Adding strictly correlated electrons to 7 sites of a triangular lattice

A finite lattice model has any number of electrons, at most one per site. Along two unit vectors at 60°, the sites are A (2,0), B (3,0), C (1,1), D (2,1), E (0,2), F (1,2), G (2,2):

    A B
   C D
  E F G

The softened Coulomb pair energy 200/√(r² + 1) is rounded to w = 141, 100, 89, 71 at squared distances r² = 1, 3, 4, 7. For 0 ≤ x ≤ 0.9 the mean occupations are ρ = A 0.1 + x, B x, C 0.5, D 0.6, E 0.3, F 0.5, G 0.4. A plan is a mixture of configurations (lists of occupied sites) with these means, and V(x) is the least mean repulsion of any plan.

The pair energies are
    B   C   D   E   F   G
A 141 141 141  89 100  89
B     100 141  71  89 100
C         141 141 141 100
D             100 141 141
E                 141  89
F                     141

Lower bounds. For a potential u on the sites, let c be the least of repulsion minus summed u over the 128 configurations. Averaging over a plan gives V(x) ≥ c + Σ u_i ρ_i(x), a line of slope u_A + u_B. Each u below is optimal at the stated x, and a configuration that attains c is in brackets.
1. At x = 0, u = (219, 189, 282, 282, 230, 282, 241) has c = 267 − 690 = −423 (AEG) and Σuρ = 638.5 + 408x, so V ≥ 215.5 + 408x.
2. At x = 0.9, u = (494, 453, 494, 535, 390, 460, 419) has c = 1061 − 2250 = −1189 (ABCEG) and Σuρ = 1132 + 947x, so V ≥ −57 + 947x.
3. Lines 1 and 2 cross at x ≈ 0.51, where u = (382, 353, 400, 423, 308, 371, 330) has c = 712 − 1506 = −794 (ABCF) and Σuρ = 901.9 + 735x, so V ≥ 107.9 + 735x.
4. Lines 1 and 3 cross at x ≈ 0.33, where u = (319, 300, 349, 382, 297, 349, 319) has c = 649 − 1317 = −668 (ADEG) and Σuρ = 826.8 + 619x, so V ≥ 158.8 + 619x.
5. Lines 2 and 3 cross at x ≈ 0.78, where u = (400, 371, 400, 441, 308, 378, 337) has c = 712 − 1549 = −837 (ABCF) and Σuρ = 920.8 + 771x, so V ≥ 83.8 + 771x.
6. Lines 1 and 4 cross at x ≈ 0.27, where u = (241, 211, 282, 304, 230, 282, 241) has c = 330 − 775 = −445 (ADE) and Σuρ = 653.9 + 452x, so V ≥ 208.9 + 452x.
7. Lines 3 and 4 cross at x ≈ 0.44, where u = (349, 319, 379, 401, 297, 349, 319) has c = 330 − 1047 = −717 (ACG) and Σuρ = 856.2 + 668x, so V ≥ 139.2 + 668x.
8. Lines 3 and 5 cross at x ≈ 0.67, where u = (393, 364, 400, 434, 308, 371, 330) has c = 712 − 1528 = −816 (ABCF) and Σuρ = 909.6 + 757x, so V ≥ 93.6 + 757x.
9. Lines 3 and 7 cross at x ≈ 0.47, where u = (371, 341, 389, 411, 297, 359, 329) has c = 671 − 1430 = −759 (ABCG) and Σuρ = 878.4 + 712x, so V ≥ 119.4 + 712x.

Upper bounds. At both ends, and wherever the highest line changes, a plan attains it:
x = 0: 0.2 CD + 0.2 CF + 0.2 DEG + 0.2 DF + 0.1 AEG + 0.1 CFG costs 0.2·141 + 0.2·141 + 0.2·330 + 0.2·141 + 0.1·267 + 0.1·382 = 215.5.
Lines 1 and 6, x = 6.6/44 = 0.15: 0.25 AEG + 0.2 DF + 0.15 BCF + 0.15 CDF + 0.1 CD + 0.1 CDG + 0.05 DEG costs 0.25·267 + 0.2·141 + 0.15·330 + 0.15·423 + 0.1·141 + 0.1·382 + 0.05·330 = 276.7.
Lines 6 and 4, x = 50.1/167 = 0.3: 0.3 BCF + 0.2 ADF + 0.2 CDG + 0.1 ADE + 0.1 AEG + 0.1 DEG costs 0.3·330 + 0.2·382 + 0.2·382 + 0.1·330 + 0.1·267 + 0.1·330 = 344.5.
Lines 4 and 7, x = 19.6/49 = 0.4: 0.3 BCF + 0.2 ADEG + 0.2 ADF + 0.1 ADE + 0.1 BCG + 0.1 CDG costs 0.3·330 + 0.2·649 + 0.2·382 + 0.1·330 + 0.1·300 + 0.1·382 = 406.4.
Lines 7 and 9, x = 19.8/44 = 0.45: 0.3 ADEG + 0.3 BCF + 0.2 ADF + 0.1 BCD + 0.05 ACG + 0.05 BCG costs 0.3·649 + 0.3·330 + 0.2·382 + 0.1·382 + 0.05·330 + 0.05·300 = 439.8.
Lines 9 and 3, x = 11.5/23 = 0.5: 0.3 ADEG + 0.3 BCF + 0.2 ADF + 0.1 ABCG + 0.1 BCD costs 0.3·649 + 0.3·330 + 0.2·382 + 0.1·671 + 0.1·382 = 475.4.
Lines 3 and 8, x = 14.3/22 = 0.65: 0.2 ADF + 0.15 ABCF + 0.15 ABEG + 0.15 ADEG + 0.15 BCDF + 0.1 ABCG + 0.1 BCD costs 0.2·382 + 0.15·712 + 0.15·579 + 0.15·649 + 0.15·753 + 0.1·671 + 0.1·382 = 585.65.
Lines 8 and 5, x = 9.8/14 = 0.7: 0.2 ABCG + 0.2 ADF + 0.2 BCDF + 0.1 ABCF + 0.1 ABDE + 0.1 ABEG + 0.1 ADEG costs 0.2·671 + 0.2·382 + 0.2·753 + 0.1·712 + 0.1·683 + 0.1·579 + 0.1·649 = 623.5.
Lines 5 and 2, x = 140.8/176 = 0.8: 0.2 ABCF + 0.2 ABCG + 0.2 ABDF + 0.2 ADEG + 0.1 ABDE + 0.1 BCDF costs 0.2·712 + 0.2·671 + 0.2·753 + 0.2·649 + 0.1·683 + 0.1·753 = 700.6.
x = 0.9: 0.4 ABDF + 0.2 ABCEG + 0.1 ABCF + 0.1 ABCG + 0.1 ABDE + 0.1 ACDG costs 0.4·753 + 0.2·1061 + 0.1·712 + 0.1·671 + 0.1·683 + 0.1·753 = 795.3.
Mixing neighbouring plans attains it in between, so V is exact throughout. Its greatest sag below its end-to-end chord is 66.79, and relative to that the largest gap was 86% with 2 lines, 19% with 3, 7.8% with 4 or 5, 2.8% with 6 and 1.1% with 7 or 8.

At a kink two potentials are optimal, so their difference stops a combination of counts n from fluctuating:
x | slope | in every optimal plan
0.15 | 408 → 452 | n(ABD) = 1
0.3 | 452 → 619 | 89n(B) + 78n(ADG) + 67n(CEF) = 223, and also n(ABCDEFG) = 3
0.4 | 619 → 668 | 30n(AC) + 19n(BD) = 49
0.45 | 668 → 712 | 11n(AB) + 5n(CDFG) = 21
0.5 | 712 → 735 | 12n(BDF) + 11n(ACE) + n(G) = 35, and also n(BDFG) = 2
0.65 | 735 → 757 | n(ABD) = 2
0.7 | 757 → 771 | n(ABDFG) = 3
0.8 | 771 → 947 | 47n(ACD) + 41n(BEFG) = 176
For any bias b between 771 and 947, V(x) − bx is least at x = 0.8. Of the slope's overall rise of 539, the kinks where the total number is sharp carry 167 at x = 0.3 (three electrons) and 176 at x = 0.8 (four electrons).